Delsarte–Yudin and Cohn–Woo three-point bounds for 45 particles on the sphere S⁷ with the long-range repulsion −√r

N = 45 classical particles lie on the unit sphere in ℝ⁸, and r is the chord between two. The energy E sums −√r over all 990 pairs, and E₀ is its minimum.

Bounds are rounded outwards (lower ones down, upper ones up). The percentages that pairs and triples leave or close come from the printed bounds, and shares of the slack are rounded so that they add up.

With t = x·y = 1 − r²/2, a pair has f(t) = −(2 − 2t)^(1/4). The zonal polynomials of S⁷ are P₁ = t, P₂ = (8t² − 1)/7, P₃ = (10t³ − 3t)/7, P₄ = (40t⁴ − 20t² + 1)/21, P₅ = (56t⁵ − 40t³ + 5t)/21, … By the addition theorem, each structure factor S_k = 1 + (2/45) Σ_pairs P_k(t) is a sum of squares. For h = Σ c_k P_k,
E = 1012.5 c₀ − 22.5 h(1) + Σ_pairs (f − h) + 22.5 Σ_(k≥1) c_k S_k,
so E₀ ≥ 1012.5 c₀ − 22.5 h(1) if h ≤ f and c₁, c₂, … ≥ 0.

Where should h touch f? The uniform moments are ⟨t^j⟩ = 0, 1/8, 0, 3/80, 0, … If S₁ to S_m vanished, a particle's 44 partners would have Σ t^j = 45⟨t^j⟩ − 1 = −1, 37/8, −1, 11/16, −1, … up to j = m. Rule m, the Gauss or Radau quadrature for these sums, puts w partners at each root t of a polynomial. As f's derivatives are nonnegative, its Hermite interpolant there is an h ≤ f. Each has c_k ≥ 0, and proves E₀ ≥ 22.5 Σ w f. The last column is the rule's own 1 + Σ w P_(m+1)(t), which no real configuration can make negative. All entries are calculated from the unrounded t and w.
m | polynomial | t (w) | f(t) | lower bound | S_(m+1)
1 | 44t + 1 | −0.023 (44) | −1.196 | −1184.0 | −5.3
2 | (t + 1)(344t − 29) | −1 (4.34), 0.084 (39.66) | −1.414, −1.163 | −1176.20 | −4.7
3 | 288t² + 56t − 29 | −0.429 (17.06), 0.235 (26.94) | −1.300, −1.112 | −1173.325 | −0.052
4 | (t + 1)(290t² + 54t − 29) | −1 (0.05), −0.423 (17.2), 0.237 (26.74) | −1.414, −1.299, −1.112 | −1173.311 | 2.0
At m = 5, 10t³ + 280t² + 53t − 28 has a root outside (−1, 1). Rule 4 has S₆ = 1.8, S₇ = 0.29, S₈ = 0.76, S₉ = 1.2, S₁₀ = 1.1, and nothing negative up to k = 18, so by duality those degrees add nothing.

For an explicit h of degree 4, round the nodes to −1, −0.4, −0.4, 0.2, 0.2 (doubled where h is tangent). Calculated unrounded and shown to 6 decimals, f's divided differences are
order 0: −1.414214, −1.293569, −1.293569, −1.124683, −1.124683
order 1: 0.201075, 0.230994, 0.281477, 0.351463
order 2: 0.049866, 0.084137, 0.116644
order 3: 0.028559, 0.054178
order 4: 0.021349
h = −1.414214 + 0.201075(t + 1) + 0.049866(t + 1)(t + 0.4) + 0.028559(t + 1)(t + 0.4)² + 0.021349(t + 1)(t + 0.4)²(t − 0.2)
= −1.189306 + 0.297621t + 0.114082t² + 0.062718t³ + 0.021349t⁴
= −1.174245 + 0.316436 P₁ + 0.109162 P₂ + 0.043902 P₃ + 0.011208 P₄.
Here f − h = (t + 1)(t + 0.4)²(t − 0.2)² f⁽⁵⁾(ξ)/120 ≥ 0, h(1) = −0.69354 and E₀ ≥ −1173.32.

Could real particles follow rule 4? Call its shells A, B, C. The polynomials ℓ_a = Σ ℓ_ak P_k that are 1 on shell a and 0 on the others are 0.035 + 0.2609 P₁ + 1.2258 P₂, 0.2931 − 2.006 P₁ − 2.2991 P₂, 0.6719 + 1.7452 P₁ + 1.0733 P₂. Sums of their products would be uniform averages, so a pair in shell c, at t, would carry 45 Σ ℓ_ak ℓ_bk P_k(t)/n_k − ℓ_a(1)δ_bc − ℓ_b(1)δ_ac triangles with the other sides a and b, where n_k = 1, 8, 35 counts harmonics. The table uses the unrounded t and ℓ, and takes each triangle on one of its sides.
ab on c | Gram determinant | count
AA on A | −4 | −1.439
AB on A | −2.024 | 3.794
AC on A | −0.583 | −3.301
BB on A | −0.715 | −11.974
BC on A | −0.035 | 25.381
CC on A | −0.224 | 4.664
BB on B | 0.313 | 2.738
BC on B | 0.671 | 13.502
CC on B | 0.662 | 13.163
CC on C | 0.859 | 17.269
The count is negative for AA on A, AC on A and BB on A. The count is positive, although a negative determinant forbids the triangle, for AB on A, BC on A and CC on A.

For three distinct particles x, y, z let u = x·y, v = x·z, p = y·z − uv and q = (1 − u²)(1 − v²). The zonal polynomials of the azimuths about x become Q₀ = 1, Q₁ = p, Q₂ = (7p² − q)/6, Q₃ = (3p³ − pq)/2, Q₄ = (33p⁴ − 18p²q + q²)/16, Q₅ = (143p⁵ − 110p³q + 15pq²)/48, … Averaged over triples, M_k[i, j] = 43⟨u^i v^j Q_k⟩ + ⟨u^(i+j) (1 − u²)^k⟩ is positive semidefinite, by the same addition theorem, and the Gram determinant requires q ≥ p². A semidefinite program adds this up to total degree D, and interval arithmetic verifies its bound.
D | moments | nearest shells t (w) with w > 0.06, uncertified | lower bound | seconds
8 | 40 | −0.79 (0.2), −0.42 (17.1), 0.24 (26.7) | −1173.308 | 0.6
10 | 66 | −0.7 (0.3), −0.42 (16.7), −0.12 (0.4), 0.24 (26.5) | −1173.306 | 1.1
12 | 101 | −0.72 (0.1), −0.46 (10.3), −0.36 (6.9), 0.11 (1.1), 0.24 (25.6) | −1173.304 | 1.2
14 | 146 | −0.51 (2.1), −0.42 (14.6), −0.22 (0.7), 0.22 (16.7), 0.26 (9.9) | no gain | 3.6
16 | 203 | −0.44 (13.4), −0.34 (3.9), 0.24 (26.6) | −1173.3034 | 12
At D = 14 and 16 the partners aren't all resolved into sharp shells. Each t is a group's mean, and the rms spread about the means is 0.02 and 0.03.

The best of 1000 numerical descents has, numerically, 9 kinds of site, with t from −0.54 to 0.390. Its verified energy gives −1173.3034 ≤ E₀ ≤ −1173.2034. Random positions average −1161.17, so the correlation energy (the amount that the upper bound saves) is 12.03. Pairs alone leave 0.89% of the correlation energy. Triples close 2.8% of that at D = 8, 4.6% at D = 10, 6.5% at D = 12, 6.5% at D = 14 and 7.1% at D = 16, leaving 0.83%.

At D = 10 the gain over pairs (uncertified) falls to 89% without M₀, 14% without M₁, 28% without M₂ and 31% without M₃. It stays above 95% without any one of q ≥ p², M₄ and M₅. At D = 16, S₁ to S₆ are 0, 0, 0, 0.0028, 2.0, 1.6 in the relaxed optimum (where 0 means under 10⁻⁴) and 2.7×10⁻⁹, 0.00035, 0.018, 0.15, 1.9, 1.5 in the trial. On the trial, the certificate's slack comes from M₃ (39%), M₂ (30%), penalized triangles (18%), M₄ (7%) and smaller terms (6%). No pair's slack can exceed the gap, so interval bounds on it show that a ground state has every r ≥ 0.13.